# Squares built from the electrons' equations of motion: the π electrons of maleic anhydride

Maleic anhydride (C₄H₂O₃, SMILES O=C1C=CC(=O)O1, with its heavy atoms numbered from the left). Bond lengths in Å: O1–C2, C5–O6 1.19; C3–C4 1.33. We keep 8 electrons in 7 atom-centred combinations of RHF/6-31G orbitals, and freeze the other 42. They are 1 = p(O1), 2 = p(C2), 3 = p(C3), 4 = p(C4), 5 = p(C5), 6 = p(O6), 7 = p(O7). Only the Coulomb integrals (pp|qq) are kept, and the mean field of the others is included in h. Off-diagonal elements of h that are smaller than 20 millihartree are dropped.

H = Σ h_pq E_pq + ½ Σ (pq|rs) (E_pq E_rs − δ_qr E_ps), where E_pq = a†_p↑ a_q↑ + a†_p↓ a_q↓. It is defined by these rounded integrals, in units of 5 millihartree, with h_pq = h_qp and (pq|rs) = (qp|rs) = (rs|pq). Any others are zero.
h11 = −441, h22 = −481, h33 = −408, h44 = −408, h55 = −481, h66 = −441, h77 = −565, h12 = −36, h13 = 4, h17 = 4, h23 = −24, h27 = −25, h34 = −30, h45 = −24, h46 = 4, h56 = −36, h57 = −25, h67 = 4
(11|11) = 165, (11|22) = 75, (11|33) = 41, (11|44) = 30, (11|55) = 31, (11|66) = 23, (11|77) = 45, (22|22) = 134, (22|33) = 62, (22|44) = 43, (22|55) = 44, (22|66) = 31, (22|77) = 68, (33|33) = 126, (33|44) = 67, (33|55) = 43, (33|66) = 30, (33|77) = 43, (44|44) = 126, (44|55) = 62, (44|66) = 41, (44|77) = 43, (55|55) = 134, (55|66) = 75, (55|77) = 68, (66|66) = 165, (66|77) = 45, (77|77) = 163

Proved bounds are rounded outwards, and the gaps between them come from the printed numbers. Means, estimates and other approximate numbers below are rounded one at a time, so a list of them can miss its exact total in the last digit, and one that shows as zero may just be small. The bounds and gains that are used to compare choices come from unrounded coefficients, so a proof with rounded ones can differ from them. Choices that are combined are tuned again together, so their gains do not simply add.

The aim is to bound the lowest energy E of 8 electrons from below, with one pair of squares for each spin orbital. Write a1 = a_1↑, s1↓ = 2 a†_1↓ a_1↓ − 1, z1 = E_11 − 1, T12 = E_12 + E_21 and |A|² = A†A. In these terms,
H = −2215 − 113.5 z1 − 91 z2 − 59 z3 − 59 z4 − 91 z5 − 113.5 z6 − 171.5 z7 − 36 T12 + 4 T13 + 4 T17 − 24 T23 − 25 T27 − 30 T34 − 24 T45 + 4 T46 − 36 T56 − 25 T57 + 4 T67 + 82.5 z1² + 67 z2² + 63 z3² + 63 z4² + 67 z5² + 82.5 z6² + 81.5 z7² + 75 z1 z2 + 41 z1 z3 + 30 z1 z4 + 31 z1 z5 + 23 z1 z6 + 45 z1 z7 + 62 z2 z3 + 43 z2 z4 + 44 z2 z5 + 31 z2 z6 + 68 z2 z7 + 67 z3 z4 + 43 z3 z5 + 30 z3 z6 + 43 z3 z7 + 62 z4 z5 + 41 z4 z6 + 43 z4 z7 + 75 z5 z6 + 68 z5 z7 + 45 z6 z7

## A trial state

For an upper bound use a Gutzwiller state ψ. Start from the determinant with these molecular orbitals, given as unnormalized combinations of orbitals 1 to 7:
two electrons in each of (−2, 3, −1, −1, 3, −2, 20), (20, 9, 0, −2, −1, 0, 0), (−1, 4, 20, 20, 4, −1, 0) and (0, −1, −2, 0, 9, 20, 0)
Expand it in occupations of the original orbitals, and multiply each term by g_p for every doubly occupied p, with g = (0.45, 0.9, 0.65, 0.65, 0.9, 0.45, 0.7).
Summing exactly over its determinants gives, after rounding,
⟨z⟩ ≈ (0.28, −0.17, −0.03, −0.03, −0.17, 0.28, 0.83), with the variances (0.30, 0.35, 0.31, 0.31, 0.35, 0.30, 0.15)
⟨T12⟩ ≈ 1.67, ⟨T13⟩ ≈ −0.05, ⟨T17⟩ ≈ −0.42, ⟨T23⟩ ≈ 0.41, ⟨T27⟩ ≈ 0.62, ⟨T34⟩ ≈ 1.75, ⟨T45⟩ ≈ 0.41, ⟨T46⟩ ≈ −0.05, ⟨T56⟩ ≈ 1.67, ⟨T57⟩ ≈ 0.62, ⟨T67⟩ ≈ −0.42
and E ≤ −2471.31.

## The squares

The commutator [a_p, H] is a sum of hops h_pq a_q, plus a_p times the potential of the other electrons. Take an operator of that form, with adjustable coefficients:
B_p = (φ_p + Δ_p s_p↓) a_p + Σ f_pq a_q, with φ_p = v_p + Σ Λ_pq z_q, and both sums over q ≠ p.
If B_p were exactly [a_p, H − μN], and removing an electron from p and adding one to it each cost a sharp energy w, measured from the chemical potential μ, then w a_p + B_p and w a_p† − B_p† would both annihilate the ground state. Scaling w and B_p together only changes the weight of their squares, so our w needn't be that energy. So let G_p be (|w a_p + B_p|² + |w a_p† − B_p†|²)/4w, plus the same with the spins exchanged. Its terms with six fermion operators cancel, and expanding gives
G_p = w/2 + ½ Σ f_pq (1 − Λ_pq/2w) T_pq + Δ_p (2 z_p² − 1) + (1 + Δ_p/w) φ_p z_p + (Σ f_pq² + Δ_p² + φ_p²)/2w ≥ 0.
We allow an f_pq only where h_pq isn't zero. Then f_pq + f_qp ≈ 2 h_pq would pay for a whole hop, though it is usually best to pay for only part. Each Δ_p takes 2 Δ_p z_p² out of the repulsion, and the constant is least when w² ≈ Σ f_pq² + Δ_p² + v_p². Whatever hopping is left over can still be bounded by filling levels, and whatever repulsion is left over can be dropped, so long as it stays positive.

## Using only each orbital's own repulsion

Begin with every Λ = 0. For charges that add up to zero, the repulsion is at least about 24.26 Σ z², so equal Δ could be at most about 12.1. Tuning all the coefficients numerically, and keeping the best of five attempts after rounding, gives
w1 = 40.6, B1 = (−20 + 25 s1↓) a1 − 29.8 a2 + 0.8 a3 + 6.5 a7
w2 = 32.3, B2 = (2.7 + 8.9 s2↓) a2 − 23.7 a1 − 15.1 a3 − 13 a7
w3 = 29.2, B3 = (3.5 + 12.2 s3↓) a3 + 0.6 a1 − 13.7 a2 − 22.6 a4
w4 = 29.2, B4 = (3.5 + 12.2 s4↓) a4 − 22.6 a3 − 13.7 a5 + 0.6 a6
w5 = 32.3, B5 = (2.7 + 8.9 s5↓) a5 − 15.1 a4 − 23.7 a6 − 13 a7
w6 = 40.6, B6 = (−20 + 25 s6↓) a6 + 0.8 a4 − 29.8 a5 + 6.5 a7
w7 = 44.1, B7 = (−46.6 + 23.5 s7↓) a7 + 7.1 a1 − 17.8 a2 − 17.8 a5 + 7.1 a6

Expanded and rounded, without the terms that round to zero, these give
G1 ≈ 19.4 − 32.3 z1 − 14.9 T12 + 0.4 T13 + 3.3 T17 + 50 z1²
G2 ≈ 23.4 + 3.4 z2 − 11.9 T12 − 7.6 T23 − 6.5 T27 + 17.8 z2²
G3 ≈ 17.1 + 5 z3 + 0.3 T13 − 6.9 T23 − 11.3 T34 + 24.4 z3²
G4 ≈ 17.1 + 5 z4 − 11.3 T34 − 6.9 T45 + 0.3 T46 + 24.4 z4²
G5 ≈ 23.4 + 3.4 z5 − 7.6 T45 − 11.9 T56 − 6.5 T57 + 17.8 z5²
G6 ≈ 19.4 − 32.3 z6 + 0.4 T46 − 14.9 T56 + 3.3 T67 + 50 z6²
G7 ≈ 37.8 − 71.4 z7 + 3.6 T17 − 8.9 T27 − 8.9 T57 + 3.6 T67 + 47 z7²

What the unrounded G leave is
H − Σ G ≈ −2372.6 − 81.2 z1 − 94.4 z2 − 64 z3 − 64 z4 − 94.4 z5 − 81.2 z6 − 100.1 z7 − 9.3 T12 + 3.3 T13 − 2.8 T17 − 9.6 T23 − 9.6 T27 − 7.4 T34 − 9.6 T45 + 3.3 T46 − 9.3 T56 − 9.6 T57 − 2.8 T67 + 32.5 z1² + 49.2 z2² + 38.6 z3² + 38.6 z4² + 49.2 z5² + 32.5 z6² + 34.5 z7² + 75 z1 z2 + 41 z1 z3 + 30 z1 z4 + 31 z1 z5 + 23 z1 z6 + 45 z1 z7 + 62 z2 z3 + 43 z2 z4 + 44 z2 z5 + 31 z2 z6 + 68 z2 z7 + 67 z3 z4 + 43 z3 z5 + 30 z3 z6 + 43 z3 z7 + 62 z4 z5 + 41 z4 z6 + 43 z4 z7 + 75 z5 z6 + 68 z5 z7 + 45 z6 z7
Exact elimination shows that its quadratic part W(z), before rounding, is nonnegative for charges that add up to zero, so we can drop the square W(z − m), with the tuned centre m = (0.3, −0.06, −0.08, −0.08, −0.06, 0.3, 0.68), which has the same sum as z. With the unrounded coefficients, that leaves a constant of at least −2157.02 and a matrix of terms in the E_pq whose eigenvalues, rounded down, are −56.71, −45, −41.81, −33.64, −33.54, −17.28 and −14.91. Filling the lowest gives E ≥ −2157.02 − 2·56.71 − 2·45 − 2·41.81 − 2·33.64 = −2511.34.

The lower bound is at most 40.03 below the upper bound. Evaluating each nonnegative part in ψ shows where that slack lies.

| part | slack |
| --- | --- |
| G1 | 3.07 |
| G2 | 2.61 |
| G3 | 2.07 |
| G4 | 2.07 |
| G5 | 2.61 |
| G6 | 3.07 |
| G7 | 3.71 |
| the dropped square W(z − m) | 12.59 |
| the one-electron part, above its minimum | 8.22 |
| rounding of the total and of the rows above | 0.01 |

## Adding the other orbitals' charges

The Δ are limited by the patterns of charges on which W nearly vanishes, and it is smallest on about (0.7, −1.0, 1.0, −1.0, 1.0, −0.7, 0.0). These squares make each charge fluctuate, but say nothing about how different charges are correlated, so the bound acts as if they fluctuated together in the cheapest way. A term Λ_pq lets G_p limit the covariance of z_p and z_q, so it should help most where the covariance that the bound assumes is furthest from that in ψ. The table has the ten pairs with the largest (pp|qq) + |h_pq|, and we try no others. The last column is the gain from allowing that pair's two Λ (computed, allowing several squares for each orbital, and not proved).

| pair | covariance that the bound assumes | in ψ | gain |
| --- | --- | --- | --- |
| 1–2 | −0.24 | −0.26 | 0.90 |
| 1–3 | 0.22 | 0.00 | 1.34 |
| 1–7 | 0.03 | −0.02 | 0.13 |
| 2–3 | −0.29 | −0.02 | 0.94 |
| 2–7 | −0.10 | −0.05 | 0.26 |
| 3–4 | −0.29 | −0.27 | 2.00 |
| 4–5 | −0.29 | −0.02 | 0.94 |
| 5–6 | −0.24 | −0.26 | 0.90 |
| 5–7 | −0.10 | −0.05 | 0.26 |
| 6–7 | 0.03 | −0.02 | 0.13 |

A pair can help with others though not alone, so we start from all those in the table, and leave out each in turn, smallest gain first, if 90% of their combined gain remains. With several squares still allowed, all the pairs in the table would together gain about 9.21, and 1–2, 2–3, 2–7, 3–4, 4–5, 5–6 and 5–7 alone give 8.89 of that. Tuning again as before, with just one G for each orbital, gives
w1 = 42.4, B1 = (−21.4 + 27.8 s1↓ + 9.6 z2) a1 − 27.5 a2 + 2 a3 + 6.3 a7
w2 = 50.9, B2 = (0.7 + 17.7 s2↓ + 4.4 z1 + 4.6 z3 + 4.6 z7) a2 − 35.7 a1 − 21.3 a3 − 19.5 a7
w3 = 42, B3 = (6.4 + 19.9 s3↓ + 4 z2 + 9.1 z4) a3 + 2 a1 − 17.6 a2 − 29.5 a4
w4 = 42, B4 = (6.4 + 19.9 s4↓ + 9.1 z3 + 4 z5) a4 − 29.5 a3 − 17.6 a5 + 2 a6
w5 = 50.9, B5 = (0.7 + 17.7 s5↓ + 4.6 z4 + 4.4 z6 + 4.6 z7) a5 − 21.3 a4 − 35.7 a6 − 19.5 a7
w6 = 42.4, B6 = (−21.4 + 27.8 s6↓ + 9.6 z5) a6 + 2 a4 − 27.5 a5 + 6.3 a7
w7 = 48.4, B7 = (−51.6 + 27.7 s7↓ + 8 z2 + 8 z5) a7 + 7.3 a1 − 17.8 a2 − 17.8 a5 + 7.3 a6

Expanded and rounded, without the terms that round to zero, these give
G1 ≈ 17.3 − 35.4 z1 − 4.8 z2 − 12.2 T12 + T13 + 3.2 T17 + 55.6 z1² + 1.1 z2² + 15.9 z1 z2
G2 ≈ 31.5 + 0.1 z1 + 0.9 z2 + 0.1 z3 + 0.1 z7 − 17.1 T12 − 10.2 T23 − 9.3 T27 + 0.2 z1² + 35.4 z2² + 0.2 z3² + 0.2 z7² + 5.9 z1 z2 + 0.4 z1 z3 + 0.4 z1 z7 + 6.2 z2 z3 + 6.2 z2 z7 + 0.4 z3 z7
G3 ≈ 20.4 + 0.6 z2 + 9.4 z3 + 1.4 z4 + T13 − 8.4 T23 − 13.2 T34 + 0.2 z2² + 39.8 z3² + z4² + 5.9 z2 z3 + 0.9 z2 z4 + 13.4 z3 z4
G4 ≈ 20.4 + 1.4 z3 + 9.4 z4 + 0.6 z5 − 13.2 T34 − 8.4 T45 + T46 + z3² + 39.8 z4² + 0.2 z5² + 13.4 z3 z4 + 0.9 z3 z5 + 5.9 z4 z5
G5 ≈ 31.5 + 0.1 z4 + 0.9 z5 + 0.1 z6 + 0.1 z7 − 10.2 T45 − 17.1 T56 − 9.3 T57 + 0.2 z4² + 35.4 z5² + 0.2 z6² + 0.2 z7² + 6.2 z4 z5 + 0.4 z4 z6 + 0.4 z4 z7 + 5.9 z5 z6 + 6.2 z5 z7 + 0.4 z6 z7
G6 ≈ 17.3 − 4.8 z5 − 35.4 z6 + T46 − 12.2 T56 + 3.2 T67 + 1.1 z5² + 55.6 z6² + 15.9 z5 z6
G7 ≈ 39.6 − 8.5 z2 − 8.5 z5 − 81.1 z7 + 3.7 T17 − 8.2 T27 − 8.2 T57 + 3.7 T67 + 0.7 z2² + 0.7 z5² + 55.4 z7² + 1.3 z2 z5 + 12.6 z2 z7 + 12.6 z5 z7

What the unrounded G leave is
H − Σ G ≈ −2393.2 − 78.1 z1 − 79.2 z2 − 69.9 z3 − 69.9 z4 − 79.2 z5 − 78.1 z6 − 90.5 z7 − 6.7 T12 + 2 T13 − 2.8 T17 − 5.5 T23 − 7.5 T27 − 3.7 T34 − 5.5 T45 + 2 T46 − 6.7 T56 − 7.5 T57 − 2.8 T67 + 26.7 z1² + 29.7 z2² + 22 z3² + 22 z4² + 29.7 z5² + 26.7 z6² + 25.7 z7² + 53.2 z1 z2 + 40.6 z1 z3 + 30 z1 z4 + 31 z1 z5 + 23 z1 z6 + 44.6 z1 z7 + 49.9 z2 z3 + 42.1 z2 z4 + 42.7 z2 z5 + 31 z2 z6 + 49.2 z2 z7 + 40.2 z3 z4 + 42.1 z3 z5 + 30 z3 z6 + 42.6 z3 z7 + 49.9 z4 z5 + 40.6 z4 z6 + 42.6 z4 z7 + 53.2 z5 z6 + 49.2 z5 z7 + 44.6 z6 z7
Exact elimination shows that its quadratic part W(z), before rounding, is nonnegative for charges that add up to zero, so we can drop the square W(z − m), with the tuned centre m = (0.32, −0.08, −0.08, −0.08, −0.08, 0.32, 0.68), which has the same sum as z. With the unrounded coefficients, that leaves a constant of at least −2170.12 and a matrix of terms in the E_pq whose eigenvalues, rounded down, are −52.74, −42.19, −38.22, −33.6, −33.59, −23.33 and −22.98. Filling the lowest gives E ≥ −2170.12 − 2·52.74 − 2·42.19 − 2·38.22 − 2·33.6 = −2503.62.

The lower bound is at most 32.31 below the upper bound. Evaluating each nonnegative part in ψ shows where that slack lies.

| part | slack |
| --- | --- |
| G1 | 3.13 |
| G2 | 3.56 |
| G3 | 2.71 |
| G4 | 2.71 |
| G5 | 3.56 |
| G6 | 3.13 |
| G7 | 3.93 |
| the dropped square W(z − m) | 4.68 |
| the one-electron part, above its minimum | 4.90 |

## Result

So −2503.62 ≤ E ≤ −2471.31 is proved for this Hamiltonian. The window is 32.31 wide (about 162 millihartree). Diagonalizing in floating point gives E ≈ −2472.54, which isn't part of the proof.

# The same method for the π electrons of maleic anhydride with its C5–O6 bond stretched to 1.40 Å

Maleic anhydride (C₄H₂O₃, SMILES O=C1C=CC(=O)O1, with its heavy atoms numbered from the left), with its C5–O6 bond stretched from 1.19 to 1.40 Å. Bond lengths in Å: O1–C2 1.19; C3–C4 1.33. We keep 8 electrons in 7 atom-centred combinations of RHF/6-31G orbitals, and freeze the other 42. They are 1 = p(O1), 2 = p(C2), 3 = p(C3), 4 = p(C4), 5 = p(C5), 6 = p(O6), 7 = p(O7). Only the Coulomb integrals (pp|qq) are kept, and the mean field of the others is included in h. Off-diagonal elements of h that are smaller than 20 millihartree are dropped.

H = Σ h_pq E_pq + ½ Σ (pq|rs) (E_pq E_rs − δ_qr E_ps), where E_pq = a†_p↑ a_q↑ + a†_p↓ a_q↓. It is defined by these rounded integrals, in units of 5 millihartree, with h_pq = h_qp and (pq|rs) = (qp|rs) = (rs|pq). Any others are zero.
h11 = −439, h22 = −479, h33 = −406, h44 = −405, h55 = −466, h66 = −421, h77 = −561, h12 = −36, h13 = 4, h17 = 4, h23 = −24, h27 = −25, h34 = −30, h45 = −24, h56 = −24, h57 = −25
(11|11) = 165, (11|22) = 75, (11|33) = 41, (11|44) = 30, (11|55) = 30, (11|66) = 22, (11|77) = 45, (22|22) = 134, (22|33) = 62, (22|44) = 43, (22|55) = 44, (22|66) = 29, (22|77) = 68, (33|33) = 126, (33|44) = 67, (33|55) = 43, (33|66) = 28, (33|77) = 43, (44|44) = 126, (44|55) = 62, (44|66) = 39, (44|77) = 43, (55|55) = 130, (55|66) = 67, (55|77) = 68, (66|66) = 158, (66|77) = 42, (77|77) = 164

The aim is to bound the lowest energy E of 8 electrons from below, with one pair of squares for each spin orbital. Write a1 = a_1↑, s1↓ = 2 a†_1↓ a_1↓ − 1, z1 = E_11 − 1, T12 = E_12 + E_21 and |A|² = A†A. In these terms,
H = −2186 − 113.5 z1 − 91 z2 − 59 z3 − 58 z4 − 87 z5 − 115 z6 − 170 z7 − 36 T12 + 4 T13 + 4 T17 − 24 T23 − 25 T27 − 30 T34 − 24 T45 − 24 T56 − 25 T57 + 82.5 z1² + 67 z2² + 63 z3² + 63 z4² + 65 z5² + 79 z6² + 82 z7² + 75 z1 z2 + 41 z1 z3 + 30 z1 z4 + 30 z1 z5 + 22 z1 z6 + 45 z1 z7 + 62 z2 z3 + 43 z2 z4 + 44 z2 z5 + 29 z2 z6 + 68 z2 z7 + 67 z3 z4 + 43 z3 z5 + 28 z3 z6 + 43 z3 z7 + 62 z4 z5 + 39 z4 z6 + 43 z4 z7 + 67 z5 z6 + 68 z5 z7 + 42 z6 z7

## A trial state

For an upper bound use a Gutzwiller state ψ. Start from the determinant with these molecular orbitals, given as unnormalized combinations of orbitals 1 to 7:
two electrons in each of (−4, 8, −2, −2, 9, −3, 50), (50, 23, 1, −4, −3, 1, 0), (−2, 11, 50, 48, 12, −1, 0) and (2, −2, −4, 1, 16, 50, 0)
Expand it in occupations of the original orbitals, and multiply each term by g_p for every doubly occupied p, with g = (0.45, 0.9, 0.65, 0.65, 0.85, 0.3, 0.65).
Summing exactly over its determinants gives, after rounding,
⟨z⟩ ≈ (0.28, −0.14, 0.00, −0.06, −0.17, 0.28, 0.81), with the variances (0.30, 0.36, 0.32, 0.32, 0.32, 0.25, 0.16)
⟨T12⟩ ≈ 1.65, ⟨T13⟩ ≈ −0.08, ⟨T17⟩ ≈ −0.44, ⟨T23⟩ ≈ 0.46, ⟨T27⟩ ≈ 0.67, ⟨T34⟩ ≈ 1.73, ⟨T45⟩ ≈ 0.49, ⟨T56⟩ ≈ 1.51, ⟨T57⟩ ≈ 0.67
and E ≤ −2421.16.

## Using only each orbital's own repulsion

Begin with every Λ = 0. For charges that add up to zero, the repulsion is at least about 24.1 Σ z², so equal Δ could be at most about 12.1. Tuning all the coefficients numerically, and keeping the best of five attempts after rounding, gives
w1 = 38.9, B1 = (−18.8 + 24.3 s1↓) a1 − 28.6 a2 + 1.4 a3 + 4.8 a7
w2 = 34.7, B2 = (2.6 + 9.4 s2↓) a2 − 25.5 a1 − 16.7 a3 − 13.6 a7
w3 = 27.8, B3 = (2.5 + 12 s3↓) a3 + a1 − 13.3 a2 − 21.1 a4
w4 = 31, B4 = (4 + 12.1 s4↓) a4 − 23.6 a3 − 15.9 a5
w5 = 32, B5 = (4.4 + 9.4 s5↓) a5 − 16.4 a4 − 20.4 a6 − 15.5 a7
w6 = 33.7, B6 = (−20.8 + 24.6 s6↓) a6 − 21.5 a5
w7 = 44.6, B7 = (−45.2 + 23 s7↓) a7 + 5.5 a1 − 17.5 a2 − 21.6 a5

Expanded and rounded, without the terms that round to zero, these give
G1 ≈ 18.1 − 30.5 z1 − 14.3 T12 + 0.7 T13 + 2.4 T17 + 48.6 z1²
G2 ≈ 25.4 + 3.3 z2 − 12.8 T12 − 8.4 T23 − 6.8 T27 + 18.8 z2²
G3 ≈ 15.8 + 3.6 z3 + 0.5 T13 − 6.7 T23 − 10.6 T34 + 24 z3²
G4 ≈ 19.1 + 5.6 z4 − 11.8 T34 − 8 T45 + 24.2 z4²
G5 ≈ 22.7 + 5.7 z5 − 8.2 T45 − 10.2 T56 − 7.8 T57 + 18.8 z5²
G6 ≈ 14.5 − 36 z6 − 10.8 T56 + 49.2 z6²
G7 ≈ 37.1 − 68.5 z7 + 2.8 T17 − 8.8 T27 − 10.8 T57 + 46 z7²

What the unrounded G leave is
H − Σ G ≈ −2338.8 − 83 z1 − 94.3 z2 − 62.6 z3 − 63.6 z4 − 92.7 z5 − 79 z6 − 101.5 z7 − 9 T12 + 2.8 T13 − 1.2 T17 − 9 T23 − 9.5 T27 − 7.7 T34 − 7.9 T45 − 3.1 T56 − 6.5 T57 + 33.9 z1² + 48.2 z2² + 39 z3² + 38.8 z4² + 46.2 z5² + 29.8 z6² + 36 z7² + 75 z1 z2 + 41 z1 z3 + 30 z1 z4 + 30 z1 z5 + 22 z1 z6 + 45 z1 z7 + 62 z2 z3 + 43 z2 z4 + 44 z2 z5 + 29 z2 z6 + 68 z2 z7 + 67 z3 z4 + 43 z3 z5 + 28 z3 z6 + 43 z3 z7 + 62 z4 z5 + 39 z4 z6 + 43 z4 z7 + 67 z5 z6 + 68 z5 z7 + 42 z6 z7
Exact elimination shows that its quadratic part W(z), before rounding, is nonnegative for charges that add up to zero, so we can drop the square W(z − m), with the tuned centre m = (0.29, −0.05, −0.06, −0.09, −0.11, 0.36, 0.66), which has the same sum as z. With the unrounded coefficients, that leaves a constant of at least −2113.38 and a matrix of terms in the E_pq whose eigenvalues, rounded down, are −54.57, −44.08, −39.9, −38.11, −34.96, −23.25 and −16.84. Filling the lowest gives E ≥ −2113.38 − 2·54.57 − 2·44.08 − 2·39.9 − 2·38.11 = −2466.7.

The lower bound is at most 45.54 below the upper bound.

| part | slack |
| --- | --- |
| G1 | 3.42 |
| G2 | 2.67 |
| G3 | 2.16 |
| G4 | 2.25 |
| G5 | 3.62 |
| G6 | 4.51 |
| G7 | 5.05 |
| the dropped square W(z − m) | 14.27 |
| the one-electron part, above its minimum | 7.58 |
| rounding of the total and of the rows above | 0.01 |

## Adding the other orbitals' charges

The Δ are limited by the patterns of charges on which W nearly vanishes, and it is smallest on about (0.2, 0.0, 0.5, −0.6, 1.0, −0.5, −0.6). The table has the ten pairs with the largest (pp|qq) + |h_pq|, and we try no others. The last column is the gain from allowing that pair's two Λ (computed, allowing several squares for each orbital, and not proved).

| pair | covariance that the bound assumes | in ψ | gain |
| --- | --- | --- | --- |
| 1–2 | −0.24 | −0.25 | 0.91 |
| 1–3 | 0.22 | 0.00 | 1.35 |
| 1–7 | 0.02 | −0.02 | 0.05 |
| 2–3 | −0.28 | −0.02 | 0.91 |
| 2–5 | −0.16 | −0.01 | 0.35 |
| 2–7 | −0.09 | −0.06 | 0.15 |
| 3–4 | −0.29 | −0.26 | 1.97 |
| 4–5 | −0.29 | −0.03 | 1.01 |
| 5–6 | −0.19 | −0.21 | 0.82 |
| 5–7 | −0.13 | −0.06 | 0.36 |

A pair can help with others though not alone, so we start from all those in the table, and leave out each in turn, smallest gain first, if 90% of their combined gain remains. With several squares still allowed, all the pairs in the table would together gain about 10.28, and 1–2, 2–3, 2–7, 3–4, 4–5, 5–6 and 5–7 alone give 9.35 of that. Tuning again as before, with just one G for each orbital, gives
w1 = 40.6, B1 = (−20.1 + 26.9 s1↓ + 9.3 z2) a1 − 26.4 a2 + 2.6 a3 + 4.9 a7
w2 = 53.1, B2 = (1.1 + 17.6 s2↓ + 3.8 z1 + 4.7 z3 + 4.2 z7) a2 − 37.6 a1 − 23 a3 − 20 a7
w3 = 41.4, B3 = (5.6 + 19.9 s3↓ + 3.9 z2 + 9.1 z4) a3 + 2.6 a1 − 17.9 a2 − 28.6 a4
w4 = 45.3, B4 = (7.4 + 19.8 s4↓ + 9.2 z3 + 4.6 z5) a4 − 31.6 a3 − 21.2 a5
w5 = 47.8, B5 = (1.9 + 17.8 s5↓ + 4.8 z4 + 6.7 z6 + 4.7 z7) a5 − 22.3 a4 − 28.2 a6 − 22 a7
w6 = 35.8, B6 = (−22.5 + 26.9 s6↓ + 6 z5) a6 − 20.8 a5
w7 = 51.4, B7 = (−52.2 + 28.4 s7↓ + 8.6 z2 + 9.6 z5) a7 + 6.2 a1 − 18.4 a2 − 22.5 a5

Expanded and rounded, without the terms that round to zero, these give
G1 ≈ 16.2 − 33.4 z1 − 4.6 z2 − 11.7 T12 + 1.3 T13 + 2.5 T17 + 53.8 z1² + 1.1 z2² + 15.5 z1 z2
G2 ≈ 33.9 + 0.1 z1 + 1.5 z2 + 0.1 z3 + 0.1 z7 − 18.1 T12 − 11 T23 − 9.6 T27 + 0.1 z1² + 35.2 z2² + 0.2 z3² + 0.2 z7² + 5.1 z1 z2 + 0.3 z1 z3 + 0.3 z1 z7 + 6.3 z2 z3 + 5.6 z2 z7 + 0.4 z3 z7
G3 ≈ 19.8 + 0.5 z2 + 8.3 z3 + 1.2 z4 + 1.3 T13 − 8.5 T23 − 12.7 T34 + 0.2 z2² + 39.8 z3² + z4² + 5.8 z2 z3 + 0.9 z2 z4 + 13.5 z3 z4
G4 ≈ 23.8 + 1.5 z3 + 10.6 z4 + 0.8 z5 − 14.2 T34 − 10.1 T45 + 0.9 z3² + 39.6 z4² + 0.2 z5² + 13.2 z3 z4 + 0.9 z3 z5 + 6.6 z4 z5
G5 ≈ 28 + 0.2 z4 + 2.6 z5 + 0.3 z6 + 0.2 z7 − 10.6 T45 − 13.1 T56 − 10.5 T57 + 0.2 z4² + 35.6 z5² + 0.5 z6² + 0.2 z7² + 6.6 z4 z5 + 0.7 z4 z6 + 0.5 z4 z7 + 9.2 z5 z6 + 6.5 z5 z7 + 0.7 z6 z7
G6 ≈ 14.2 − 3.8 z5 − 39.4 z6 − 9.5 T56 + 0.5 z5² + 53.8 z6² + 10.5 z5 z6
G7 ≈ 40.2 − 8.7 z2 − 9.7 z5 − 81 z7 + 3.1 T17 − 8.4 T27 − 10.2 T57 + 0.7 z2² + 0.9 z5² + 56.8 z7² + 1.6 z2 z5 + 13.4 z2 z7 + 14.9 z5 z7

What the unrounded G leave is
H − Σ G ≈ −2362.2 − 80.2 z1 − 79.7 z2 − 68.9 z3 − 70.1 z4 − 76.8 z5 − 75.9 z6 − 89.2 z7 − 6.2 T12 + 1.4 T13 − 1.6 T17 − 4.5 T23 − 7 T27 − 3.1 T34 − 3.3 T45 − 1.4 T56 − 4.3 T57 + 28.6 z1² + 29.8 z2² + 22.1 z3² + 22.2 z4² + 27.8 z5² + 24.7 z6² + 24.8 z7² + 54.5 z1 z2 + 40.7 z1 z3 + 30 z1 z4 + 30 z1 z5 + 22 z1 z6 + 44.7 z1 z7 + 50 z2 z3 + 42.1 z2 z4 + 42.4 z2 z5 + 29 z2 z6 + 49.1 z2 z7 + 40.3 z3 z4 + 42.1 z3 z5 + 28 z3 z6 + 42.6 z3 z7 + 48.8 z4 z5 + 38.3 z4 z6 + 42.5 z4 z7 + 47.3 z5 z6 + 46.6 z5 z7 + 41.3 z6 z7
Exact elimination shows that its quadratic part W(z), before rounding, is nonnegative for charges that add up to zero, so we can drop the square W(z − m), with the tuned centre m = (0.31, −0.07, −0.08, −0.09, −0.11, 0.37, 0.67), which has the same sum as z. With the unrounded coefficients, that leaves a constant of at least −2131.25 and a matrix of terms in the E_pq whose eigenvalues, rounded down, are −50.02, −40.16, −37.3, −36.39, −34.86, −29.39 and −25.63. Filling the lowest gives E ≥ −2131.25 − 2·50.02 − 2·40.16 − 2·37.3 − 2·36.39 = −2458.99.

The lower bound is at most 37.83 below the upper bound.

| part | slack |
| --- | --- |
| G1 | 3.46 |
| G2 | 3.57 |
| G3 | 3.07 |
| G4 | 3.07 |
| G5 | 4.88 |
| G6 | 4.77 |
| G7 | 5.60 |
| the dropped square W(z − m) | 5.59 |
| the one-electron part, above its minimum | 3.82 |

## Result

So −2458.99 ≤ E ≤ −2421.16 is proved for this Hamiltonian. The window is 37.83 wide (about 189 millihartree). Diagonalizing in floating point gives E ≈ −2422.73, which isn't part of the proof.